An interlayer exciton in a magnetic field

The carriers' planes are d = 0.2 apart, so v = 1/√(r² + 0.04). In excitonic units the relative motion in the continuum plane has H = −½∇² + V, with V = −v + 0.0078125r² for equal masses and zero pseudomomentum in a field B = 0.25. Enclose E, the second level with angular momentum m = 0.

Bounds are rounded outwards (lower ones down, upper ones up), and coefficients so as to lower each tangent and raise the parabola. Gaps and percentages come from the printed numbers.

Near 0, v ≈ 5 − 62.5r², and far out v ≈ 1/r − 0.02/r³. Since V ≥ −1/r, the Coulomb level with one node, n = 3/2, gives E ≥ −1²/(2·1.5²) = −2/9. V is convex in 1/r, so it lies above its tangent at r = 2, 0.0888 − 1.111/r. Hence E ≥ 0.0888 − 1.111²/(2·1.5²) ≥ −0.1855. V is concave in r², so it lies below the parabola −0.3482 + 0.01409r² that touches at r = 4.3. Its frequency is ω = √0.02818, so E ≤ −0.3482 + 3ω ≤ 0.1555.

Some values, each from the unrounded v:
r | r·v | V | tangent | parabola
0.1 | 0.447 | −4.47 | −11.0 | −0.348
0.3 | 0.832 | −2.77 | −3.61 | −0.347
0.8 | 0.970 | −1.21 | −1.30 | −0.339
2 | 0.995 | −0.466 | −0.467 | −0.292
3 | 0.998 | −0.262 | −0.282 | −0.221
5 | 0.999 | −0.00453 | −0.133 | 0.00405
8 | 1.00 | 0.375 | −0.0501 | 0.554
20 | 1.00 | 3.08 | 0.0333 | 5.29

Temple's E ≥ ⟨H⟩ − variance/(ρ − ⟨H⟩) needs a floor ρ under all but two levels of m = 0. The tangent at r = 3.7, with n = 5/2, gives 0.32 − 1.788²/(2·2.5²) ≥ 0.0642. Counting nodes in a staircase below V gives ρ = 0.276.

Lehmann's and Ritz's bounds from (1 + αr)exp(−αr), with a geometric sequence of α chosen afresh in each row. The moments (uncertified) are Ritz's, and the variance is that of the mixture with the highest Temple bound. Gaps are relative to the last ⟨v⟩.
functions | first α | ratio | ⟨r⟩ | ⟨v⟩ | variance | lower | upper | gap/⟨v⟩ | seconds, given the α
2 | 0.88 | 1.3 | 3.33 | 0.439 | 0.0078 | −0.075 | −0.049 | 0.059 | 0.02
3 | 0.75 | 1.5 | 3.42 | 0.439 | 0.0060 | −0.066 | −0.046 | 0.045 | 0.02
4 | 1 | 1.3 | 3.31 | 0.441 | 6.3e-4 | −0.0538 | −0.0518 | 0.0045 | 0.1
6 | 0.7 | 1.2 | 3.29 | 0.442 | 3.1e-4 | −0.05313 | −0.05230 | 0.0019 | 0.04
9 | 0.6 | 1.3 | 3.29 | 0.442 | 4.7e-5 | −0.05246 | −0.05231 | 3.4e-4 | 0.05
13 | 1 | 1.2 | 3.29 | 0.442 | 1.7e-6 | −0.0523270 | −0.0523246 | 5.4e-6 | 0.07
18 | 0.6 | 1.2 | 3.29 | 0.442 | 6.3e-8 | −0.05232526 | −0.05232508 | 4.1e-7 | 0.09

So −0.05232526 ≤ E ≤ −0.05232508. Half of the variance comes from r < 0.52 with two functions, and from r < 10 with 18. Relative to ⟨v⟩, the earlier lower bounds fall short of the best upper one by 38% (Coulomb) and 30% (tangent).

Varying d:
d | tangent | parabola | lower | upper
0.07 | −0.1877 | 0.1551 | −0.09483 | −0.09474
0.14 | −0.1865 | 0.1553 | −0.06937 | −0.06936
0.2 | −0.1855 | 0.1555 | −0.05233 | −0.05232
0.28 | −0.1833 | 0.1557 | −0.03352 | −0.03351
0.56 | −0.1709 | 0.1572 | 0.01412 | 0.01413